Be³⁺ in a trap and in an electric field of 0.15, m = 2: finding a lower bound with a short, complete proof

An electron moves at distance r from a nucleus of charge 4 fixed at the origin. A harmonic trap of frequency 0.2 is centred on the origin. An electric field of 0.15 is parallel to z. E is the lowest level with angular momentum 2 about the z axis. In atomic units
  H = −∇²/2 + V, with V = −4/r + 3z/20 + r²/50.
A large variational calculation gives a computed E, which guides the searches but is not used in the proofs. The task is to prove a lower bound without a basis set, and to find an upper bound.

The configurations are |z| ≤ r. The lowest state is unique and has no nodes beyond those that its symmetry forces, so it is χ times a function of r and z, where χ = (x + iy)². As ∇²χ = 0, ∇²(χf) = χΔf, where Δf = ∇²f + 2∇χ·∇f/χ. Then
  |∇r|² = 1, |∇z|² = 1, ∇r·∇z = z/r, Δr = 6/r, Δz = 0.

The local energy of φ = χ exp(−S) is
  W = Hφ/φ = V + ΔS/2 − |∇S|²/2.
For any state ψ of this form, integration by parts gives ⟨ψ|H − W|ψ⟩ = ∫|∇ψ − ψ∇φ/φ|²/2 ≥ 0, so E ≥ inf W (Barta's inequality). Here S must be finite inside the region. It may have cusps, but no kink across a surface, which would add a delta function to W. To be checked by hand, the proof must be short, so allow at most 15 terms in the numerator of W minus a constant, as one fraction in r and z. Limits are for ε → 0⁺. Proved bounds are rounded outwards.

A beam search adds simple terms to S one at a time, within that limit, with constants sized from the variational calculation. At each step it keeps up to three forms of S, judged by their gap to the computed E and the length of the numerator, and in all it tries about 45. The steps below retrace the winning form, and show in hindsight that all but the last fall short of the final bound. Each new term is compared with others that are picked afterwards, from those that do clearly worse, or from the best few of those that are too long for the search.

Start with S = αr + βz, for which
  W = (3α − 4)/r − α²/2 − β²/2 − αβz/r + 3z/20 + r²/50.
A search over simple configurations finds a few that bound inf W from above.
  At r = 3, z = −3 (along −z), W is W₁ = −α²/2 + αβ − β²/2 + α − 481/300.
  At r = 1.5, z = 1.5 (along +z), W is W₂ = −α²/2 − αβ − β²/2 + 2α − 719/300.
So inf W ≤ 3W₁/5 + 2W₂/5 = −α²/2 + αβ/5 − β²/2 + 7α/5 − 2881/1500 = −5399/6000 − (5α − β − 7)²/50 − (24β − 7)²/1200. Whatever the coefficients, that is at most −0.89.

Some candidates for a term γf, with all the coefficients optimized (computed):
  f | terms in the numerator | best γ | inf W
  ln(5 + r − z) | 17 | 1.1 | −0.845
  z²/r | 9 | −0.051 | −0.847
  z²/(5 + r) | 23 | −0.12 | −0.837
  r² − z² | 8 | 0.021 | −0.839
  ln(3 + z²) | 15 | −0.10 | −0.862
The winning form has f = r² − z², for which Δf = 12, so that S = αr + βz + γ(r² − z²) and
  W = (3α − 4)/r + 6γ + 3z/20 + r²/50 − (α + 2γr)²/2 − (β − 2γz)²/2 − z(α + 2γr)(β − 2γz)/r.
A search over simple configurations finds a few that bound inf W from above.
  At r = 3, z = −1 (at 109° to +z), W is W₁ = −α²/2 + αβ/3 − 16αγ/3 − β²/2 − 16γ² + α + 6γ − 391/300.
  At r = 1, z = 1 (along +z), W is W₂ = −α²/2 − αβ − β²/2 + 3α + 6γ − 383/100.
So inf W ≤ 5W₁/6 + W₂/6 = −α²/2 + αβ/9 − 40αγ/9 − β²/2 − 40γ²/3 + 4α/3 + 6γ − 388/225 = −371/450 − (9α − β + 40γ − 12)²/162 − (20β + 10γ − 3)²/810 − 10γ²/3. Whatever the coefficients, that is at most −0.824.

Some candidates for a term δf, with all the coefficients optimized (computed):
  f | terms in the numerator | best δ | inf W
  r² | 8 | −0.0095 | −0.835
  z² | 8 | −0.0095 | −0.835
  rz | 10 | 0.018 | −0.824
  1/(2 + r − z) | 35 | −0.16 | −0.826
  z²/r | 13 | −0.014 | −0.829
The winning form has f = rz, for which Δf = 8z/r, so that S = αr + βz + γ(r² − z²) + δrz and
  W = (3α − 4)/r + 6γ + 4δz/r + 3z/20 + r²/50 − (α + 2γr + δz)²/2 − (β − 2γz + δr)²/2 − z(α + 2γr + δz)(β − 2γz + δr)/r.
A search over simple configurations finds a few that bound inf W from above.
  At r = ε, z = −ε (at the origin, along −z), εW tends to C₁ = 3α − 4, which must not be negative.
  At r = 2, z = 0 (at 90° to +z), W is W₁ = −α²/2 − 4αγ − β²/2 − 2βδ − 8γ² − 2δ² + 3α/2 + 6γ − 48/25.
  At r = 3, z = −1 (at 109° to +z), W is W₂ = −α²/2 + αβ/3 − 16αγ/3 + 2αδ − β²/2 − 10βδ/3 − 16γ² + 16γδ/3 − 6δ² + α + 6γ − 4δ/3 − 391/300.
  At r = 2, z = −2 (along −z), W is W₃ = −α²/2 + αβ + 4αδ − β²/2 − 4βδ − 8δ² + 3α/2 + 6γ − 4δ − 111/50.
So inf W ≤ 13W₁/20 + 3W₂/10 + W₃/20 + C₁/102 = −α²/2 + 3αβ/20 − 21αγ/5 + 4αδ/5 − β²/2 − 5βδ/2 − 10γ² + 8γδ/5 − 7δ²/2 + 469α/340 + 6γ − 3δ/5 − 365/204, which is concave. Whatever the coefficients, that is at most −0.814.

Some candidates for a term ηf, with all the coefficients optimized (computed):
  f | terms in the numerator | best η | inf W
  z²/(10 + r²) | 44 | 0.26 | −0.813
  z²/(5 + r)² | 38 | 0.94 | −0.813
  z²/r | 15 | 0.022 | −0.820
  z² | 10 | 0.024 | −0.805
The winning form has f = z², for which Δf = 2, so that S = αr + βz + γ(r² − z²) + δrz + ηz².
The optimum has α ≈ 1.33, β ≈ 0.171, γ ≈ 0.0294, δ ≈ 0.0374 and η ≈ 0.0240. To leave room to round the coefficients, aim for E ≥ −0.807. No short proof of that is found, so settle for E ≥ −0.81.

Round the coefficients to fractions one at a time, optimizing the rest again. Repeat with larger denominators, and keep the shortest proof found. With S = 267r/200 + 33z/200 + 3(r² − z²)/100 + rz/25 + z²/40,
  ∂S/∂r = 267/200 + 3r/50 + z/25
  ∂S/∂z = 33/200 + r/25 − z/100
  ΔS = 801/(100r) + 41/100 + 8z/(25r)
Multiply W + 0.81 by D = 80000r, which is positive, one part at a time:
  D(V + 0.81) = −320000 + 64800r + 12000rz + 1600r³
  DΔS/2 = 320400 + 16400r + 12800z
  D|∇S|²/2 = r(267 + 12r + 8z)² + 2z(267 + 12r + 8z)(33 + 8r − 2z) + r(33 + 8r − 2z)²
    = 72378r + 17622z + 6936r² + 9204rz − 540z² + 208r³ + 352r²z + 148rz² − 32z³
  N = D(W + 0.81) = 400 + 8822r − 4822z − 6936r² + 2796rz + 540z² + 1392r³ − 352r²z − 148rz² + 32z³
Put z = r − 2rv, with r ≥ 0 and 0 ≤ v ≤ 1. Then
  N = 400 + 4000r − 3600r² + 9644rv + 924r³ − 7752r²v + 1104r³v + 2160r²v² − 208r³v² − 256r³v³
Rounding each coefficient down gives N ≥ 4Q, where
  Q = 100 + 1000r − 900r² + 2410rv + 231r³ − 1940r²v + 275r³v + 540r²v² − 52r³v² − 64r³v³
    Its terms come closest to cancelling near r = 3, v = 1, so try simple squares, including some that are small there, and choose among them by linear programming:
    = 44rv(6 − 3r + rv)² + 87r(7 − 3r + 2v)²/4 + (3 + 4rv)(8 − 3r)²/2 + rv(1 − v)(87 + r² + 3r²v + 35r²v²) + 35r³(1 − v)⁴ + 4 + 25r/4 + 2rv + r³/4 + r²v + 12r²v²
In the final forms, every term is a product of squares and of factors that are nonnegative in the allowed ranges, so W ≥ −0.81 everywhere, and E ≥ −0.81.

For an upper bound, try ψ = χP exp(−S), with S = αr and P a polynomial. With the parameters optimized (computed), a constant polynomial gives −0.7506. Add up to three more terms, one at a time, for as long as each closes at least 5% of the gap to the computed E and leaves the working short.
For the first of them, eight candidates are tried. The best, and a few of those that do clearly worse, would give:
  z: −0.7846
  r²z: −0.7705
  r²: −0.7537
  rz²: −0.7509
  rz: −0.7809
Keep z.
The other seven are tried for the next term, and are listed in the same way:
  rz²: −0.7855
  r: −0.7853
  z²: −0.7863
Keep z².
The other six are tried for the next term, and are listed in the same way:
  r²: −0.7893
  rz: −0.7873
  r: −0.7881
  rz²: −0.7867
  r²z: −0.7870
Keep r².

Take S = 11r/8 and P = 51 − 12z + 2z² − r². By the variational principle E ≤ ⟨WP² + |∇P|²/2⟩/⟨P²⟩, where ⟨X⟩ is the mean of X with weight |χ|² exp(−2S). Here
  W = V + ΔS/2 − |∇S|²/2 = 1/(8r) − 121/128 + 3z/20 + r²/50
  P² = 2601 − 1224z − 102r² + 348z² + 24r²z − 48z³ + r⁴ − 4r²z² + 4z⁴
  |∇P|²/2 = 72 − 24z + 2r²
Averaged over directions with weight |χ|², z → 0, z² → r²/7, z³ → 0, z⁴ → r⁴/21 and z⁵ → 0. The radial integral has the weight r⁶, with r from 0 to ∞. Every integrand is then a polynomial times an exponential, and ∫rⁿ exp(−kr) = n!/kⁿ⁺¹.
With the exact means, ⟨P²⟩ ≈ 2268.4 and ⟨WP² + |∇P|²/2⟩ ≈ −1790.3, which proves E ≤ −0.7892.

Together, −0.81 ≤ E ≤ −0.7892, a window of 0.0208.